Casimir inequalities for a spin-1 Heisenberg strip with three sites, one triangle and one pentagon per cell

Each cell n ∈ ℤ has spins aₙ, bₙ and cₙ of length 1 (ħ = 1), and

H = Σₙ [aₙ·bₙ + 2 (aₙ·cₙ + bₙ·cₙ + cₙ·aₙ₊₂) + 4 bₙ·aₙ₊₁].

Bound the ground-state energy per cell, e, in exact rationals by adding angular momenta.

Bounds and percentage ranges are rounded outwards (lower ends down, upper ends up). The gap and percentages come from the printed bounds.

Averaged over n, let x = ⟨aₙ·bₙ⟩, y = ⟨aₙ·cₙ⟩, z = ⟨bₙ·cₙ⟩, u = ⟨bₙ·aₙ₊₁⟩ and v = ⟨cₙ·aₙ₊₂⟩, so that e = x + 2y + 2z + 4u + 2v. A block here is two groups of spins, with one coupling inside each and one between them. The pairs in a group of total length A add up to [A(A + 1) − Σs(s + 1)]/2, and groups of lengths A ≥ B have a scalar product in [−B(A + 1), AB]. A block's lowest level is a linear inequality on the means, and a linear program combines these.

Single bonds give x ≥ −2, y ≥ −2, z ≥ −2, u ≥ −2 and v ≥ −2, so e ≥ −2 − 4 − 4 − 8 − 4 = −22.

Blocks of three spins:
- With a₁ + b₁ of length 0, 1 or 2, 2 c₁·(a₁ + b₁) + a₁·b₁ is at least 0 − 2 = −2, −4 − 1 = −5 or −6 + 1 = −5, so x + 2y + 2z ≥ −5 (the last optimum had −10).
- a₃·(c₁ + b₂) ≥ −1×(2 + 1), so u + v ≥ −3 (was −4).
Then e = (x + 2y + 2z) + 2u + 2(u + v) ≥ −5 − 4 − 6 = −15. An optimal point is x = −1, y = −1, z = −1, u = −2, v = −1. Such blocks of four, five or six gain nothing in x, y, z, u and v alone.

Bring in the uncoupled p = ⟨cₙ·aₙ₊₁⟩ and q = ⟨cₙ·bₙ₊₁⟩, which must cancel in the end:
- With a₂ + b₂ of length 0, 1 or 2, −2 c₁·(a₂ + b₂) + a₂·b₂ is at least 0 − 2 = −2, −2 − 1 = −3 or −4 + 1 = −3, so x − 2p − 2q ≥ −3.
- a₃·(c₁ + b₂ + c₃) ≥ −1×(3 + 1), so y + u + v ≥ −4.
- With b₂ + a₃ of length 0, 1 or 2, (c₁ + c₂)·(b₂ + a₃) + 3 b₂·a₃ is at least 0 − 6 = −6, −3 − 3 = −6 or −6 + 3 = −3, so z + 3u + v + p + q ≥ −6.
Then e = (1/2)(x + 2y + 2z) + (1/2)(x − 2p − 2q) + (y + u + v) + (z + 3u + v + p + q) ≥ −5/2 − 3/2 − 4 − 6 = −14. An optimal point is x = −1/2, y = −5/4, z = −1, u = −7/4, v = −1, p = 3/4, q = 1/2.

Bring in the uncoupled r = ⟨bₙ·bₙ₊₁⟩ and t = ⟨bₙ·cₙ₊₁⟩, which must cancel in the end:
- With b₁ + b₂ + c₂ of length 0, 1, 2 or 3, 2 a₂·(b₁ + b₂ + c₂) + b₁·b₂ + b₁·c₂ + b₂·c₂ is at least 0 − 3 = −3, −4 − 2 = −6, −6 + 0 = −6 or −8 + 3 = −5, so 2x + 2y + z + 2u + r + t ≥ −6.
- b₁·(c₁ + a₂) ≥ −1×(2 + 1), so z + u ≥ −3.
- With c₁ + a₂ of length 0, 1 or 2, 2 b₁·(c₁ + a₂) + c₁·a₂ is at least 0 − 2 = −2, −4 − 1 = −5 or −6 + 1 = −5, so 2z + 2u + p ≥ −5.
- With b₂ + c₂ of length 0, 1 or 2, −b₁·(b₂ + c₂) + b₂·c₂ is at least 0 − 2 = −2, −1 − 1 = −2 or −2 + 1 = −1, so z − r − t ≥ −2.
- With c₁ + b₂ of length 0, 1 or 2, 2 a₃·(c₁ + b₂) + c₁·b₂ is at least 0 − 2 = −2, −4 − 1 = −5 or −6 + 1 = −5, so 2u + 2v + q ≥ −5.
Then e = (2/5)(2x + 2y + z + 2u + r + t) + (1/5)(x − 2p − 2q) + (6/5)(y + u + v) + (2/5)(z + u) + (2/5)(2z + 2u + p) + (2/5)(z − r − t) + (2/5)(2u + 2v + q) ≥ −12/5 − 3/5 − 24/5 − 6/5 − 2 − 4/5 − 2 = −69/5 = −13.8. An optimal point is x = 1/5, y = −6/5, z = −7/5, u = −8/5, v = −6/5, p = 1, q = 3/5, r = 0, t = 3/5.

All two-group blocks of up to six among nine consecutive spins (ordered a₁, b₁, c₁, a₂, …), with 24 unknowns, give e ≥ −13.2652 from 22 inequalities, a separate certificate that is not printed. The uncoupled p, q, r and t were picked with hindsight, by trying subsets of the means in this program's certificate.

From above, take products of blocks in which two groups at full length are coupled to their least total spin. The projection theorem gives the moments, and a bond between blocks has their product. Periods of 1, 2 and 3 cells were searched.
- Single spins, repeated every two cells: point a₁, b₁, c₂ up and c₁, a₂, b₂ down. Then x = 1, y = −1, z = −1, u = −1 and v = −1, so e ≤ −9.
- Pairs: nothing lower was found.
- Up to five spins, repeated every two cells: couple c₁ + a₂ (spin 2) with b₁ to total spin 1, pointing down, so that, for example, ⟨b₁·c₁⟩ = −3/2, ⟨cᶻ₁⟩ = −3/4 and ⟨bᶻ₁⟩ = 1/2; likewise c₂ + a₃ with b₂, pointing up. Then x = 3/8, y = −9/16, z = −3/2, u = −3/2 and v = −9/16, so e ≤ −87/8 = −10.875.

Numerically, weighted clusters of 8 spins certify e ≥ −12.633 (0.3 s for the best cluster tried), and a matrix-product state of bond dimension 32 certifies e ≤ −12.330 (2 s). The gap between the rational bounds −13.2652 (from all two-group blocks) and −87/8 is 2.39, about 19% of |e| ≈ 12.330. By the numerical bounds, the rational lower bound's own error is 26 to 40% of that gap.

The matrix-product state has x = 0.5637, y = −0.9767, z = −1.2256, u = −1.6042, v = −1.0367, p = 0.8651, q = 0.7841, r = −0.5755 and t = 0.7719 (uncertified). Its excess over −69/5 is the sum of each inequality's slack times its multiplier:

inequality | slack | multiplier | product
2x + 2y + z + 2u + r + t ≥ −6 | 0.9364 | 2/5 | 0.3746
x − 2p − 2q ≥ −3 | 0.2653 | 1/5 | 0.0531
y + u + v ≥ −4 | 0.3824 | 6/5 | 0.4589
z + u ≥ −3 | 0.1702 | 2/5 | 0.0681
2z + 2u + p ≥ −5 | 0.2055 | 2/5 | 0.0822
z − r − t ≥ −2 | 0.5780 | 2/5 | 0.2312
2u + 2v + q ≥ −5 | 0.5023 | 2/5 | 0.2009

These products, from the rounded means, add up to 1.4690.

With coupling J on the y, z and v bonds, e = x + Jy + Jz + 4u + Jv. Keep to coupled pairs. Other blocks then matter too:
- b₁·(a₁ + a₂) ≥ −1×(2 + 1), so x + u ≥ −3.
- c₁·(b₁ + a₃) ≥ −1×(2 + 1), so z + v ≥ −3.
- c₁·(a₁ + b₁ + a₃) ≥ −1×(3 + 1), so y + z + v ≥ −4.

J | optimal x, y, z, u, v | e ≥
0 to 3 | −1, −1, −1, −2, −1 | −9 − 3J
3 to 16 | 0, −1, −3/2, −3/2, −3/2 | −6 − 4J